Anderson's cluster bound for the transverse-field Ising model on the infinite diamond lattice

Each site is bonded to its four nearest neighbours. With Pauli matrices, H = Σ J ZᵢZⱼ − Σ h Xᵢ. Enclose the ground-state energy per site, e₀, for
  (a) J = −1; h = 4
  (b) J = −1; h = 5
  (c) J = −1; h = 6

Bounds are rounded outwards (lower ones down, upper ones up). Percentages come from the rounded numbers as printed.

(a) The lattice contains a hexagon, with bonds 1–2, 1–6, 2–3, 3–4, 4–5, 5–6. Let K be the same model on this cluster, with J = −1; h = 2. Its couplings total ΣJ = −6, Σh = 12, which is what H has for 3 sites, counting half of each bond at a site. The lattice's symmetries reach every site and every bond, so all copies of K add up to a multiple of H. Hence e₀ is at least K's lowest level divided by that number of sites.

No off-diagonal element is positive, so by Perron–Frobenius some ground state is nonnegative and has every symmetry. Up to the site permutations (1 2 3 4 5 6) and (1 3)(4 6), and flipping all spins, the amplitudes (with their weights) are ψ₁ on ↑↑↑↑↑↑ (2), ψ₂ on ↓↑↑↑↑↑ (12), ψ₃ on ↓↓↑↑↑↑ (12), ψ₄ on ↓↑↓↑↑↑ (12), ψ₅ on ↓↑↑↓↑↑ (6), ψ₆ on ↓↓↓↑↑↑ (6), ψ₇ on ↓↓↑↓↑↑ (12), ψ₈ on ↓↑↓↑↓↑ (2). The weight w counts the configurations that share an amplitude. K is symmetric for the squared norm Σ wψ², and ⟨K⟩ = Σ wψ(Kψ)/Σ wψ². On the amplitudes, K acts as
  (Kψ)₁ = −6ψ₁ − 12ψ₂
  (Kψ)₂ = −2ψ₁ − 2ψ₂ − 4ψ₃ − 4ψ₄ − 2ψ₅
  (Kψ)₃ = −4ψ₂ − 2ψ₃ − 4ψ₆ − 4ψ₇
  (Kψ)₄ = −4ψ₂ + 2ψ₄ − 2ψ₆ − 4ψ₇ − 2ψ₈
  (Kψ)₅ = −4ψ₂ + 2ψ₅ − 8ψ₇
  (Kψ)₆ = −8ψ₃ − 4ψ₄ − 2ψ₆
  (Kψ)₇ = −4ψ₃ − 4ψ₄ − 4ψ₅ + 2ψ₇
  (Kψ)₈ = −12ψ₄ + 6ψ₈
For any positive ψ, the lowest level is a weighted average of the entry-by-entry ratios Kψ/ψ, as the overlap of ψ with that nonnegative ground state shows. So the least ratio is a lower bound (Barta). ψ = (93, 53, 49, 32, 31, 48, 31, 21) gives Kψ = (−1194, −678, −626, −410, −398, −616, −386, −258), so e₀ ≥ (−398/31)/3 = −398/93 ≥ −4.2796.

For an upper bound, give every site the unnormalized amplitudes (1, 1) on ↑, ↓, with ⟨Z⟩ = 0 and ⟨X⟩ = 1. With 2 bonds per site, e₀ ≤ −4.

Hence −4.2796 ≤ e₀ ≤ −4, a gap of 7.0% of the trial energy's depth below the spectrum's mean (at 0).

(b) The lattice contains a hexagon, with bonds 1–2, 1–6, 2–3, 3–4, 4–5, 5–6. Let K be the same model on this cluster, with J = −2; h = 5. Its couplings total ΣJ = −12, Σh = 30, which is what H has for 6 sites.

Now
  (Kψ)₁ = −12ψ₁ − 30ψ₂
  (Kψ)₂ = −5ψ₁ − 4ψ₂ − 10ψ₃ − 10ψ₄ − 5ψ₅
  (Kψ)₃ = −10ψ₂ − 4ψ₃ − 10ψ₆ − 10ψ₇
  (Kψ)₄ = −10ψ₂ + 4ψ₄ − 5ψ₆ − 10ψ₇ − 5ψ₈
  (Kψ)₅ = −10ψ₂ + 4ψ₅ − 20ψ₇
  (Kψ)₆ = −20ψ₃ − 10ψ₄ − 4ψ₆
  (Kψ)₇ = −10ψ₃ − 10ψ₄ − 10ψ₅ + 4ψ₇
  (Kψ)₈ = −30ψ₄ + 12ψ₈
ψ = (76, 49, 47, 33, 32, 47, 32, 23) gives Kψ = (−2382, −1536, −1468, −1028, −1002, −1458, −992, −714), so e₀ ≥ (−1536/49)/6 = −256/49 ≥ −5.2245.

For an upper bound, give every site the unnormalized amplitudes (1, 1) on ↑, ↓, with ⟨Z⟩ = 0 and ⟨X⟩ = 1. With 2 bonds per site, e₀ ≤ −5.

Hence −5.2245 ≤ e₀ ≤ −5, a gap of 4.5% of the trial energy's depth below the spectrum's mean (at 0).

(c) The lattice contains a star with four arms, with bonds 1–2, 1–3, 1–4, 1–5. Let K be the same model on this cluster, with J = −3; h = 20 on site 1 and 4 elsewhere. Its couplings total ΣJ = −12, Σh = 36, which is what H has for 6 sites.

Up to the site permutations (2 3 4 5) and (2 3), and flipping all spins, the amplitudes (with their weights) are ψ₁ on ↑↑↑↑↑ (2), ψ₂ on ↓↑↑↑↑ (2), ψ₃ on ↑↓↑↑↑ (8), ψ₄ on ↓↓↑↑↑ (8), ψ₅ on ↑↓↓↑↑ (12). Now
  (Kψ)₁ = −12ψ₁ − 20ψ₂ − 16ψ₃
  (Kψ)₂ = −20ψ₁ + 12ψ₂ − 16ψ₄
  (Kψ)₃ = −4ψ₁ − 6ψ₃ − 20ψ₄ − 12ψ₅
  (Kψ)₄ = −4ψ₂ − 20ψ₃ + 6ψ₄ − 12ψ₅
  (Kψ)₅ = −8ψ₃ − 8ψ₄ − 20ψ₅
ψ = (75, 46, 59, 46, 50) gives Kψ = (−2764, −1684, −2174, −1688, −1840), so e₀ ≥ (−2764/75)/6 = −1382/225 ≥ −6.1423.

For an upper bound, give every site the unnormalized amplitudes (1, 1) on ↑, ↓, with ⟨Z⟩ = 0 and ⟨X⟩ = 1. With 2 bonds per site, e₀ ≤ −6.

Hence −6.1423 ≤ e₀ ≤ −6, a gap of 2.4% of the trial energy's depth below the spectrum's mean (at 0).